The Neumann gap of a polyomino of 17 squares

· · · A ·
B · · C D
E F G H I
J K L M ·
N O · P Q

With ∂ψ/∂n = 0 on the boundary of these 17 unit squares, the continuum −∇² has λ₁ = 0. Bound λ₂. Refine the bounds with high-order elements.

Bounds are rounded outwards (lower ones down, upper ones up). Widths come from the printed bounds.

Let m be the mean of ψ on a square. Over adjacent pairs, Σ(m − m′)² ≤ ∫|∇ψ|², and the variance within the squares is at most ∫|∇ψ|²/π². Adding the variances between and within them gives 1/λ₂ ≤ 1/a + 1/π², where a is the gap of the squares' graph Laplacian.

Dropping DI, JK, KL, LM and NO leaves a tree. Join every pair of squares by its path. By Cauchy–Schwarz, 17/a is at most the largest total length of the paths through one link.

link | smaller side | sizes | each side's summed distances to it | total length
GH | ACDHIMPQ | 8, 9 | 12, 19 | 8×9 + 9×12 + 8×19 = 332
FG | BEFJKNO | 7, 10 | 11, 21 | 7×10 + 10×11 + 7×21 = 327
EF | BEJN | 4, 13 | 4, 34 | 4×13 + 13×4 + 4×34 = 240
HM | MPQ | 3, 14 | 3, 34 | 3×14 + 14×3 + 3×34 = 186
CH | ACD | 3, 14 | 2, 35 | 3×14 + 14×2 + 3×35 = 175
EJ | JN | 2, 15 | 1, 48 | 2×15 + 15×1 + 2×48 = 141
MP | PQ | 2, 15 | 1, 48 | 2×15 + 15×1 + 2×48 = 141
FK | KO | 2, 15 | 1, 39 | 2×15 + 15×1 + 2×39 = 123
JN | N | 1, 16 | 0, 63 | 16 + 63 = 79
PQ | Q | 1, 16 | 0, 63 | 16 + 63 = 79
KO | O | 1, 16 | 0, 54 | 16 + 54 = 70
AC | A | 1, 16 | 0, 50 | 16 + 50 = 66
BE | B | 1, 16 | 0, 50 | 16 + 50 = 66
CD | D | 1, 16 | 0, 50 | 16 + 50 = 66
HI | I | 1, 16 | 0, 39 | 16 + 39 = 55
GL | L | 1, 16 | 0, 38 | 16 + 38 = 54

So a ≥ 17/332 and λ₂ ≥ 0.0509. The full Laplacian has the diagonal (1, 1, 3, 2, 3, 3, 3, 4, 2, 3, 4, 3, 3, 2, 2, 2, 1). With 0.175 taken off it, the pivots are 0.825, 0.825, 1.61, 1.20, 1.61, 2.20, 2.37, 2.46, 0.064, 1.91, 1.91, −0.972, 28.1, 1.21, 0.250, 1.22, 0.0052. Only L's is negative, so a > 0.175 and λ₂ ≥ 0.171. From above, try a bilinear ψ with these corner values:

  ·   ·   ·  23  23   ·
−20 −21   ·  21  20  20
−19 −17  −5  10  17  18
−18 −15  −6   4  12  17
−18 −16 −10   5   9  10
−18 −17 −16   8   9  10

Summed from A to Q, ∫|∇ψ|² = (40 + 48 + 412 + 40 + 52 + 672 + 1036 + 520 + 124 + 40 + 384 + 976 + 238 + 16 + 172 + 60 + 6)/6 = 806, ∫ψ² = (17050 + 13362 + 10594 + 12676 + 10738 + 4494 + 532 + 4420 + 9274 + 10120 + 5160 + 592 + 2140 + 10720 + 7912 + 2190 + 3252)/36 = 6957/2 and ∫ψ = 1/4. Without its mean, ψ gives λ₂ ≤ 0.232. On triangles of diameter h, Crouzeix–Raviart elements with Liu's correction, and conforming linear ones, give these lower and upper bounds:

h | edges | lower | upper | width/upper | time
1 | 115 | 0.189 | 0.234 | 19% | 8 ms
1/2 | 434 | 0.201 | 0.219 | 8.2% | 20 ms
1/4 | 1684 | 0.2063 | 0.2130 | 3.1% | 30 ms
1/8 | 6632 | 0.2082 | 0.2109 | 1.3% | 0.4 s (also bounding λ₃ to λ₆)

The finest mesh also proves λ₃ ≥ ρ = 0.355. For a normalized trial state u of energy Λ < ρ and a field σ with div σ = −Λu and σ·n = 0 on the walls, let η² = ∫|σ − ∇u|². Lehmann–Goerisch gives 1/λ₂ ≤ 1/Λ + ρη²/(Λ²(ρ − Λ)).

degree | triangles | η² | lower | upper Λ | width/upper | time
2 | 68 | 0.0050 | 0.201 | 0.2131 | 5.7% | 20 ms
3 | 236, graded | 6.6×10⁻⁵ | 0.20941 | 0.20958 | 0.081% | 30 ms
4 | 404, graded | 1.8×10⁻⁶ | 0.2095260 | 0.20953043 | 0.0021% | 0.1 s